Euler–Rayleigh sums for a confined well on the half-line

(a) A particle on the half-line is kept in 0 < x < 1, with ψ(0) = 0 and ψ = 0 at x = 1. It has H = p² − λv, with ħ = 1 and v = 2 − x⁴. Enclose the coupling λ₁ above which it has a negative level. Also bound the next such coupling λ₂ with the same symmetry.
(b) As in (a), with v = 3 − x⁴.
(c) As in (a), with v = 4 − x⁴.

Bounds are rounded outwards (lower ones down, upper ones up). Gaps and percentages come from the rounded numbers as printed.

(a) Writing ψ = xf(x) makes f a radial function in 3 dimensions, with ∇²f = f″ + 2f′/x and weight x². The wall sets f(1) = 0. The regular solution of −∇²f = λvf is Σ(−λ)ᵏfₖ, with f₀ = 1, and each xⁿ in vfₖ puts xⁿ⁺²/((n + 2)(n + 3)) into fₖ₊₁. With cₖ = fₖ(1), Σ(−λ)ᵏcₖ is entire of order ½ and equals Π(1 − λ/λⱼ). Newton's identities give sₖ = Σλⱼ⁻ᵏ, and sₖ^(−1/k) < λ₁ < sₖ₋₁/sₖ.

Order 1:
  f₁ = x²/3 − x⁶/42
  c₁ = 1/3 − 1/42 = 13/42
  s₁ = c₁ = 13/42
so λ₁ ≥ 3.23.

Order 2:
  f₂ = x⁴/30 − x⁸/189 + x¹²/6552
  c₂ = 1/30 − 1/189 + 1/6552 = 2771/98280
  s₂ = c₁s₁ − 2c₂ = 169/1764 − 2771/49140 = 6779/171990
so λ₁ ≥ 5.03 and λ₁ ≤ 7.86.

Order 3:
  f₃ = x⁶/630 − 83x¹⁰/207900 + 11x¹⁴/412776 − x¹⁸/2240784
  c₃ = 1/630 − 83/207900 + 11/412776 − 1/2240784 = 1745927/1437836400
  s₃ = c₁s₂ − c₂s₁ + 3c₃ = 6779/555660 − 2771/317520 + 1745927/479278800 = 4476167/629053425
so λ₁ ≥ 5.199 and λ₁ ≤ 5.54.

So 5.199 ≤ λ₁ ≤ 5.540, a gap of 6.5% of λ₁ itself. Numerically (uncertified) λ₁ ≈ 5.2260. On the same scale the lower bounds 3.230, 5.030 and 5.199 miss it by 38%, 3.8% and 0.52%, and the upper bounds 7.860 and 5.540 by 50% and 6.0%.

Removing the first term from s₂, which works best, gives λ₂ ≥ (6779/171990 − 1/5.54²)^(−1/2) ≥ 12, against about 21.6 (uncertified).

(b) Order 1:
  f₁ = x²/2 − x⁶/42
  c₁ = 1/2 − 1/42 = 10/21
  s₁ = c₁ = 10/21
so λ₁ ≥ 2.1.

Order 2:
  f₂ = 3x⁴/40 − x⁸/126 + x¹²/6552
  c₂ = 3/40 − 1/126 + 1/6552 = 367/5460
  s₂ = c₁s₁ − 2c₂ = 100/441 − 367/2730 = 5293/57330
so λ₁ ≥ 3.29 and λ₁ ≤ 5.16.

Order 3:
  f₃ = 3x⁶/560 − 83x¹⁰/92400 + 11x¹⁴/275184 − x¹⁸/2240784
  c₃ = 3/560 − 83/92400 + 11/275184 − 1/2240784 = 2425487/539188650
  s₃ = c₁s₂ − c₂s₁ + 3c₃ = 5293/120393 − 367/11466 + 2425487/179729550 = 410528/16129575
so λ₁ ≥ 3.399 and λ₁ ≤ 3.628.

So 3.399 ≤ λ₁ ≤ 3.628, a gap of 6.7% of λ₁ itself. Numerically (uncertified) λ₁ ≈ 3.4179. On the same scale the lower bounds 2.100, 3.290 and 3.399 miss it by 39%, 3.7% and 0.55%, and the upper bounds 5.160 and 3.628 by 51% and 6.1%.

Removing the first term from s₂, which works best, gives λ₂ ≥ (5293/57330 − 1/3.628²)^(−1/2) ≥ 7.8, against about 14.0 (uncertified).

(c) Order 1:
  f₁ = 2x²/3 − x⁶/42
  c₁ = 2/3 − 1/42 = 9/14
  s₁ = c₁ = 9/14
so λ₁ ≥ 1.555.

Order 2:
  f₂ = 2x⁴/15 − 2x⁸/189 + x¹²/6552
  c₂ = 2/15 − 2/189 + 1/6552 = 12079/98280
  s₂ = c₁s₁ − 2c₂ = 81/196 − 12079/49140 = 28801/171990
so λ₁ ≥ 2.443 and λ₁ ≤ 3.839.

Order 3:
  f₃ = 4x⁶/315 − 83x¹⁰/51975 + 11x¹⁴/206388 − x¹⁸/2240784
  c₃ = 4/315 − 83/51975 + 11/206388 − 1/2240784 = 48114359/4313509200
  s₃ = c₁s₂ − c₂s₁ + 3c₃ = 28801/267540 − 12079/152880 + 48114359/1437836400 = 39067073/629053425
so λ₁ ≥ 2.525 and λ₁ ≤ 2.697.

So 2.525 ≤ λ₁ ≤ 2.697, a gap of 6.8% of λ₁ itself. Numerically (uncertified) λ₁ ≈ 2.5390. On the same scale the lower bounds 1.555, 2.443 and 2.525 miss it by 39%, 3.8% and 0.55%, and the upper bounds 3.839 and 2.697 by 51% and 6.2%.

Removing the first term from s₂, which works best, gives λ₂ ≥ (28801/171990 − 1/2.697²)^(−1/2) ≥ 5.7, against about 10.3 (uncertified).